An SU(N) antiferromagnet on a graph of seven sites and eleven bonds

Each site has one of N colours A, B, …, and Pᵢⱼ swaps two sites. Enclose the lowest eigenvalue E₀ of
  (a) H = 3P₁₂ + 3P₁₃ + 4P₂₃ + 4P₂₄ + 4P₃₄ + 3P₃₅ + P₃₆ + P₄₆ + 4P₅₆ + 3P₅₇ + 4P₆₇, with N = 3
  (b) H = 4P₁₂ + 3P₁₃ + 3P₂₃ + 4P₂₄ + 4P₃₄ + 4P₃₅ + P₃₆ + 3P₄₆ + 3P₅₆ + P₅₇ + P₆₇, with N = 3
  (c) H = P₁₂ + 4P₁₃ + 2P₂₃ + 2P₂₄ + P₃₄ + P₃₅ + P₃₆ + P₄₆ + 2P₅₆ + P₅₇ + P₆₇, with N = 3

Bounds are rounded outwards (lower ones down, upper ones up). Percentages come from the rounded numbers as printed.

(a) Each swap is ±1, so E₀ ≥ −34. A group of sites is classified by Young diagrams of at most N rows, written by their row lengths. The sum of the swaps of a new site with the group equals the content of the new box, its column minus its row (Jucys and Murphy). Too few colours forbid the lowest contents. The swaps of two new sites with a group add up to their two contents minus their own swap, which must be 1 if their boxes share a row and −1 if they share a column. Split H into the left sides of
  P₁₂ + P₁₃ + P₂₄ + P₃₄ ≥ −2: adding 1 and 4 to {2, 3} gives at least 1 − 2 − 1 from (1, 1), −1 + 0 − 1 from (2)
  2(P₁₂ + P₂₃ + P₂₄) ≥ −4: site 2's box has content at least 1 − N = −2
  2(P₁₃ + P₂₃ + P₃₄) ≥ −4: site 3's box has content at least −2
  P₂₄ + P₃₄ + P₄₆ ≥ −2: site 4's box has content at least −2
  3(P₃₅ + P₅₆ + P₅₇) ≥ −6: site 5's box has content at least −2
  P₃₆ + P₅₆ + P₆₇ ≥ −2: site 6's box has content at least −2
  3P₆₇ ≥ −3
The shared terms add up: 3 + 1 = 4 for P₆₇, P₅₆; 1 + 2 = 3 for P₁₂, P₁₃; 1 + 2 + 1 = 4 for P₂₄, P₃₄; 2 + 2 = 4 for P₂₃. So E₀ ≥ −23.

For an upper bound, take the antisymmetric states of colours A on site 1; ABC on sites 2, 3 and 4; ABC on sites 5, 6 and 7. A swap is −1 within a group, and between groups its mean is the chance that the two colours agree. So ⟨H⟩ = 3·(1/3) + 3·(1/3) + 4·(−1) + 4·(−1) + 4·(−1) + 3·(1/3) + 1/3 + 1/3 + 4·(−1) + 3·(−1) + 4·(−1) = −58/3 ≤ −19.3333.

Hence −23 ≤ E₀ ≤ −19.3333, a gap of 12% of the trial energy's depth below the spectrum's mean (at 34/3). Numerically (uncertified) E₀ ≈ −20.9951, so the lower bound has 55% of the slack.

(b) Each swap is ±1, so E₀ ≥ −31. Split H into the left sides of
  2(P₁₂ + P₁₃ + P₂₄ + P₃₄) ≥ −4: adding 1 and 4 to {2, 3} gives at least 1 − 2 − 1 from (1, 1), −1 + 0 − 1 from (2)
  2(P₁₂ + P₂₃ + P₂₄) ≥ −4: site 2's box has content at least −2
  2(P₃₄ + P₃₅ + P₄₆ + P₅₆) ≥ −4: adding 3 and 6 to {4, 5} gives at least 1 − 2 − 1 from (1, 1), −1 + 0 − 1 from (2)
  (1/2)(P₃₅ + P₃₆ + P₅₇ + P₆₇) ≥ −1: adding 3 and 7 to {5, 6} gives at least 1 − 2 − 1 from (1, 1), −1 + 0 − 1 from (2)
  P₁₃ + P₂₃ + P₃₅ ≥ −2: site 3's box has content at least −2
  (1/2)(P₃₅ + P₅₆ + P₅₇) ≥ −1: site 5's box has content at least −2
  (1/2)(P₃₆ + P₄₆ + P₅₆ + P₆₇) ≥ −1: site 6's box has content at least −2
  (1/2)P₄₆ ≥ −1/2
Here 1/2 + 2 + 1/2 = 3 for P₄₆; 2 + 2 = 4 for P₁₂, P₂₄, P₃₄; 2 + 1 = 3 for P₁₃, P₂₃; 2 + 1/2 + 1 + 1/2 = 4 for P₃₅; 2 + 1/2 + 1/2 = 3 for P₅₆; 1/2 + 1/2 = 1 for P₃₆, P₅₇, P₆₇. So E₀ ≥ −35/2 = −17.5.

For an upper bound, take the antisymmetric states of colours ABC on sites 1, 2 and 3; ABC on sites 4, 5 and 6; C on site 7. So ⟨H⟩ = 4·(−1) + 3·(−1) + 3·(−1) + 4·(1/3) + 4·(1/3) + 4·(1/3) + 1/3 + 3·(−1) + 3·(−1) + 1/3 + 1/3 = −11.

Hence −17.5 ≤ E₀ ≤ −11, a gap of 30% of the trial energy's depth below the spectrum's mean (at 31/3). Numerically E₀ ≈ −14.7247, so the upper bound has 57% of the slack.

(c) Each swap is ±1, so E₀ ≥ −17. Split H into the left sides of
  (1/2)(P₁₂ + P₁₃ + P₂₄ + P₃₄) ≥ −1: adding 1 and 4 to {2, 3} gives at least 1 − 2 − 1 from (1, 1), −1 + 0 − 1 from (2)
  (1/2)(P₁₂ + P₂₃ + P₂₄) ≥ −1: site 2's box has content at least −2
  (1/2)(P₁₃ + P₂₃ + P₃₄) ≥ −1: site 3's box has content at least −2
  P₁₃ + P₂₃ + P₃₆ ≥ −2: site 3's box has content at least −2
  P₃₅ + P₅₆ + P₅₇ ≥ −2: site 5's box has content at least −2
  P₄₆ + P₅₆ + P₆₇ ≥ −2: site 6's box has content at least −2
  2P₁₃ + P₂₄ ≥ −3
Here 2 + 1/2 + 1/2 + 1 = 4 for P₁₃; 1 + 1/2 + 1/2 = 2 for P₂₄; 1/2 + 1/2 = 1 for P₁₂, P₃₄; 1/2 + 1/2 + 1 = 2 for P₂₃; 1 + 1 = 2 for P₅₆. So E₀ ≥ −12.

For an upper bound, take the antisymmetric states of colours ABC on sites 1, 2 and 3; A on site 4; ABC on sites 5, 6 and 7. So ⟨H⟩ = −1 + 4·(−1) + 2·(−1) + 2·(1/3) + 1/3 + 1/3 + 1/3 + 1/3 + 2·(−1) − 1 − 1 = −9.

Hence −12 ≤ E₀ ≤ −9, a gap of 20% of the trial energy's depth below the spectrum's mean (at 17/3). Numerically E₀ ≈ −10.2328, so the lower bound has 59% of the slack.